Moment hierarchy for the transverse-field Ising ferromagnet on the triangle-decorated quartz net, J = (−1, −1), h = 3

Spins 1/2 with Pauli matrices X, Y, Z sit on the infinite quartz net with an extra site joined to both ends of every bond. Its 3D cell has nine sites (A1 to A3, B1 to B6), and A2(0,−1,0) is A2 shifted by (0,−1,0) cells. Each cell's 18 bonds form two symmetry classes:
class 1, J₁ = −1: A1–A2, A1–A2(0,−1,0), A1–A3, A1–A3(−1,−1,0), A2–A3(0,0,1), A2–A3(−1,0,1) (original bonds, making a connected net)
class 2, J₂ = −1: A1–B1, A1–B2, A1–B3, A1–B4, A2–B2, A2–B4(0,1,0), A2–B5, A2–B6, A3–B1(1,1,0), A3–B3, A3–B5(0,0,−1), A3–B6(1,0,−1) (making a connected net)
H = Σ J ZᵢZⱼ − h Σ Xᵢ counts each bond once, with h = 3. Bound the ground-state energy per site, e.

Bounds and proved ranges are rounded outwards (lower ends down, upper ends up), and a tiny safety margin can shift even round values. Gaps and percentages come from the printed numbers.

Let z₁, z₂ be the means of ⟨ZZ⟩ over each class and x(A), x(B) those of ⟨X⟩ over each letter's sites. Then e = −(2/3)z₁ − (4/3)z₂ − x(A) − 2x(B). Squares give a first bound. Products are symmetrized, so that anticommuting strings cancel, and a string outside H is bounded by ±1.
Call A1 site 0 and A2, A3, A2(0,−1,0), A3(−1,−1,0), B1, B2, B3, B4 sites 1 to 8, with T₁ = Z₀Z₁+Z₀Z₂+Z₀Z₃+Z₀Z₄, T₂ = Z₀Z₅+Z₀Z₆+Z₀Z₇+Z₀Z₈ and T₃ = X₀. For V = −1.32 + 0.21 T₁ + T₃,
  0 ≤ V² = 1.7424 − 0.5544 T₁ − 2.64 T₃ + 0.0441 T₁² + 0.42 T₁T₃ + T₃².
On average T₁ = 4z₁, T₃ = x(A), T₁² ≤ 16, T₁T₃ = 0 and T₃² = 1, so −2.2176 z₁ − 2.64 x(A) ≥ −3.448.
Call B1 site 0 and A1, A3(−1,−1,0) sites 1 to 2, with T₁ = Z₀Z₁+Z₀Z₂ and T₂ = X₀. For V = −1.17 + 0.33 T₁ + T₂,
  0 ≤ V² = 1.3689 − 0.7722 T₁ − 2.34 T₂ + 0.1089 T₁² + 0.66 T₁T₂ + T₂².
On average T₁ = 2z₂, T₂ = x(B), T₁² = 2 + 2z₁, T₁T₂ = 0 and T₂² = 1, so 0.2178 z₁ − 1.5444 z₂ − 2.34 x(B) ≥ −2.5867.
Multiplying by 25/66 and 0.8547 and adding gives e ≥ −3.51692 + R, with the remainder R = −0.01283 z₁ − 0.01334 z₂ − 0.000002 x(B) (rounded away from zero). Since z₁ ≤ 1, z₂ ≤ 1 and x(B) ≤ 1, R ≥ −0.02618. So e ≥ −3.5431.

Any state bounds e from above. These repeat a unit along the given cell vectors, perhaps with commuting or disjoint gates on top, so that interval arithmetic can evaluate them on the infinite lattice.
optimized unit | repeated by | e ≤
nine unentangled spins | (1,0,0) (0,1,0) (0,0,1) | −3.3100
nine spins with 18 commuting gates exp(−iθSᶻSᶻ), one a bond, in local axes | (1,0,0) (0,1,0) (0,0,1) | −3.3263
one 15-site and one 12-site cluster | (2,1,0) (1,2,0) (0,0,1) | −3.3207
one 15-site and one 12-site cluster joined by six 4-site gates | (2,1,0) (1,2,0) (0,0,1) | −3.3269

The matrix ⟨P†Q⟩ over any list of operators is positive semidefinite in every state. A ground state averaged over symmetries keeps its energy, so entries can be equated under translations and 12 point operations, and many vanish or coincide by spin symmetries and time reversal. Optimizing over the remaining entries, or moments, is a semidefinite program, whose dual certificate is verified in interval arithmetic. Lists are centred on A1 and B1, with 1 included, and reach is the sum of an operator's sites' distances from the centre, in bonds. For example, with A1, A2, B1, A3 as sites 0 to 3, the matrix's real part includes
P \ Q | Z₀ | Z₁ | Z₂ | Z₃ | iY₀
Z₀ | 1 | z₁ | z₂ | z₁ | x(A)
Z₁ | z₁ | 1 | ⟨Z₁Z₂⟩ | ⟨Z₁Z₃⟩ | 0
Z₂ | z₂ | ⟨Z₁Z₂⟩ | 1 | ⟨Z₂Z₃⟩ | 0
Z₃ | z₁ | ⟨Z₁Z₃⟩ | ⟨Z₂Z₃⟩ | 1 | 0
iY₀ | x(A) | 0 | 0 | 0 | 1

rung | operators added (how many at each centre) | moments | e ≥ | relative gap to −3.3269 | uncertified z₁, z₂, x(A), x(B) | seconds
1 | X, Y, Z to reach 1 (27+9); H's own bond strings to reach 1 (8+2) | 49 | −3.3957 | 2.1% | 0.69, 0.44, 0.60, 0.87 | <0.1
2 | X, Y, Z to reach 2 (99+45); H's own bond strings to reach 4 (48+21) | 646 | −3.3656 | 1.2% | 0.70, 0.45, 0.56, 0.87 | 0.2
3 | other Pauli strings on bonds to reach 2 (96+24) | 1372 | −3.3404 | 0.41% | 0.70, 0.43, 0.55, 0.88 | 0.9
4 | X, Y, Z to reach 3 (297+153); H's own bond strings to reach 5 (120+57) | 4017 | −3.3358 | 0.27% | 0.71, 0.43, 0.54, 0.87 | 14

Starting from rung 3's −3.3404, each group of operators is either dropped or extended by one shell, and the extensions' gains were used to choose rung 4:
operators | e ≥ if dropped | next reach (how many) | moments | e ≥ if extended
X, Y, Z | −3.3641 | 3 (297+153) | 3040 | −3.3361
H's own bond strings | −3.3407 | 5 (120+57) | 2265 | −3.3402
other Pauli strings on bonds | −3.3656 | not run | – | –
Dropping other Pauli strings on bonds costs most, 0.0252 or 187% of that rung's gap. Of the extensions that were run, that of X, Y, Z gains most, 0.0043 or 32% of that rung's gap.

Rung 4 raises the −3.5431 worked out above to −3.3358, with a separate certificate that isn't printed. So −3.3358 ≤ e ≤ −3.3269, which is 0.0169 to 0.0258 below the unentangled state's −3.3100. Quantum Monte Carlo on 1296 sites at temperature 1/10 gives an uncertified −3.3291 ± 0.0008. Minimizing and maximizing a mean under rung 3 and e ≤ −3.3269 bounds it too.
symmetry-averaged mean | rung 4, uncertified | best trial state | proved range
z₁ | 0.708 | 0.725 | 0.555 to 0.820
z₂ | 0.434 | 0.439 | 0.333 to 0.526
x(A) | 0.538 | 0.517 | not run
x(B) | 0.874 | 0.871 | 0.815 to 0.925
ZZ on A1–B5 (2 steps) | 0.398 | not run | 0.274 to 0.506
ZZ on A1–A2(0,0,−1) (2 steps) | 0.690 | not run | 0.508 to 0.819
ZZ on A1–A2(1,0,0) (3 steps) | 0.686 | not run | 0.465 to 0.829
ZZ on A1–B6(1,0,0) (3 steps) | 0.393 | not run | not run
ZZ on A1–A1(1,0,0) (4 steps) | 0.686 | not run | not run

At other values of h, rung 3 and a state with commuting gates, its repeating unit and angles chosen afresh for each row, give these bounds, beside the rung's uncertified means:
h | e ≥ | e ≤ | relative gap | z₁ | z₂ | x(A) | x(B) | ZZ on A1–B5
0 | −2.0001 | −1.9999 | 0.010% | 1.00 | 1.00 | 0.00 | 0.00 | 1.00
1 | −2.1799 | −2.1796 | 0.014% | 0.98 | 0.88 | 0.14 | 0.45 | 0.88
2 | −2.6569 | −2.6534 | 0.13% | 0.90 | 0.66 | 0.32 | 0.73 | 0.65
4 | −4.1770 | −4.1507 | 0.63% | 0.38 | 0.24 | 0.80 | 0.95 | 0.16
5 | −5.1186 | −5.1061 | 0.24% | 0.16 | 0.13 | 0.93 | 0.98 | 0.04
7 | −7.0784 | −7.0752 | 0.045% | 0.09 | 0.08 | 0.97 | 0.99 | 0.01